The ground-state spin of Mn₆ as a closed ladder of 3 rungs with crossed diagonals

All 6 sites are Mn²⁺ (s = 5/2). H = Σ J Sᵢ·Sⱼ over 15 bonds (model values, cm⁻¹):
J = 2 on 1–2, 1–3, 1–5, 1–6, 2–3, 2–4, 2–6, 3–4, 3–5, 4–5, 4–6, 5–6
J = 1 on 1–4, 2–5, 3–6
Without diagonalizing, which total spin from 0 to 15 has the least energy E(S)? M is the total Sᶻ.

Bounds are rounded outwards (lower ones down, upper ones up) unless marked “about”. Differences come from the printed bounds.

Lieb–Mattis fails on the loop 1–2–3–1, with its 3 antiferromagnetic bonds. A best collinear state turns 2, 3, 5 down and frustrates 1–4, 1–6, 2–3, 2–5, 3–5, 4–6, for an energy −168.75 + 2×62.5 = −43.75 and |M| = 0.

S(A) sums the spins on the sites A, and a ⊗ b → c gives the sizes of two spins and of their sum. In a coupled state Sᵢ acts as gᵢS(A) (projection theorem), with g = 1 at first. Joining A to B adds the energy K times the product S(A)·S(B), where K = Σ J gᵢgⱼ over the bonds between them:
  Align S(1,4) to 5: g = 1/2, inner bonds 1×6.25 = 6.25.
  Align S(2,5) to 5: g = 1/2, inner bonds 1×6.25 = 6.25.
  Align S(3,6) to 5: g = 1/2, inner bonds 1×6.25 = 6.25.
  S(2,5) with S(3,6), 5 ⊗ 5 → 5: product (30 − 30 − 30)/2 = −15, K = 4×2×(1/2)×(1/2) = 2, energy −30; g scales by 1/2 and 1/2.
  S(1,4) with S(2,3,5,6), 5 ⊗ 5 → 0: product (0 − 30 − 30)/2 = −30, K = 8×2×(1/4)×(1/2) = 2, energy −60.
So min E ≤ 3×6.25 − 30 − 60 = −71.25, with S = 0. DMRG finds nothing lower, which leaves E(0) ≤ −71.25. Any sector with a lower bound above that is out.

Split H − 2M into solvable pieces, whose minima add up to a lower bound. M′ is a piece's own M:
  −S₁·S₄ is least at 5/2 ⊗ 5/2 → 5: −6.25; likewise S₂·S₅ and S₃·S₆
  S(1…6)² − 2M′ is least at spin 0: 0 − 2×0 = 0
Bonds in several pieces get their full J: 2 − 1 = 1 on 1–4 (and bonds equivalent by symmetry). The pieces' fields total 2 on every site. Subtract the squares' s(s+1) terms, 52.5. The sum is −3×6.25 − 52.5 = −71.25, so at M = S, E(S) ≥ −71.25 + 2S. That reaches −71.25 at S = 0, and excludes S ≥ 1.

A moment bound minimizes ⟨H⟩ requiring only ⟨O†O⟩ ≥ 0 for spin polynomials O of a given degree (at degree 3, scalars and vectors on connected sites), and that S² acts as S(S+1) in the moments used. Optimality adds two facts about a sector's lowest state: ⟨[H, Sᵢ·Sⱼ×Sₖ]⟩ = 0, and ⟨[O, [H, O]]⟩ ≥ 0 for O = Σ c Sᵢ·Sⱼ. Certified bounds on E(S) (costs are for S = 0):
S | multiplets | degree 1 (2 moments, <0.1 s) ≥ | degree 2 (11, <0.1 s) ≥ | + optimality (11, <0.1 s) ≥ | + degree 3 (43, 1 s) ≥ | trial ≤
0 | 111 | −78.751 | −71.251 | −71.251 | −71.251 | −71.250
1 | 315 | −76.751 | −69.251 | −69.251 | −69.251 | −69.249
The spins not listed are already excluded.

The pieces' line gives E(0) ≥ −71.25 and E(1) ≥ −69.25. E(0) is exactly −71.25 cm⁻¹. So the ground state has S = 0, as the collinear state suggests. The lowest level of another spin lies between −69.25 + 71.25 = 2 and −69.249 + 71.25 = 2.001 cm⁻¹ higher. In H − hM, no higher spin crosses before h = 2 cm⁻¹, about 2.1 T at g = 2 (0.9337 cm⁻¹ per tesla).

Uncertified, symmetrized ⟨Sᵢ·Sⱼ⟩ at S = 0 in the last relaxation (trial state in brackets), for one bond of each symmetry class: −3.75 (−3.75) on 1–2, 6.25 (6.25) on 1–4.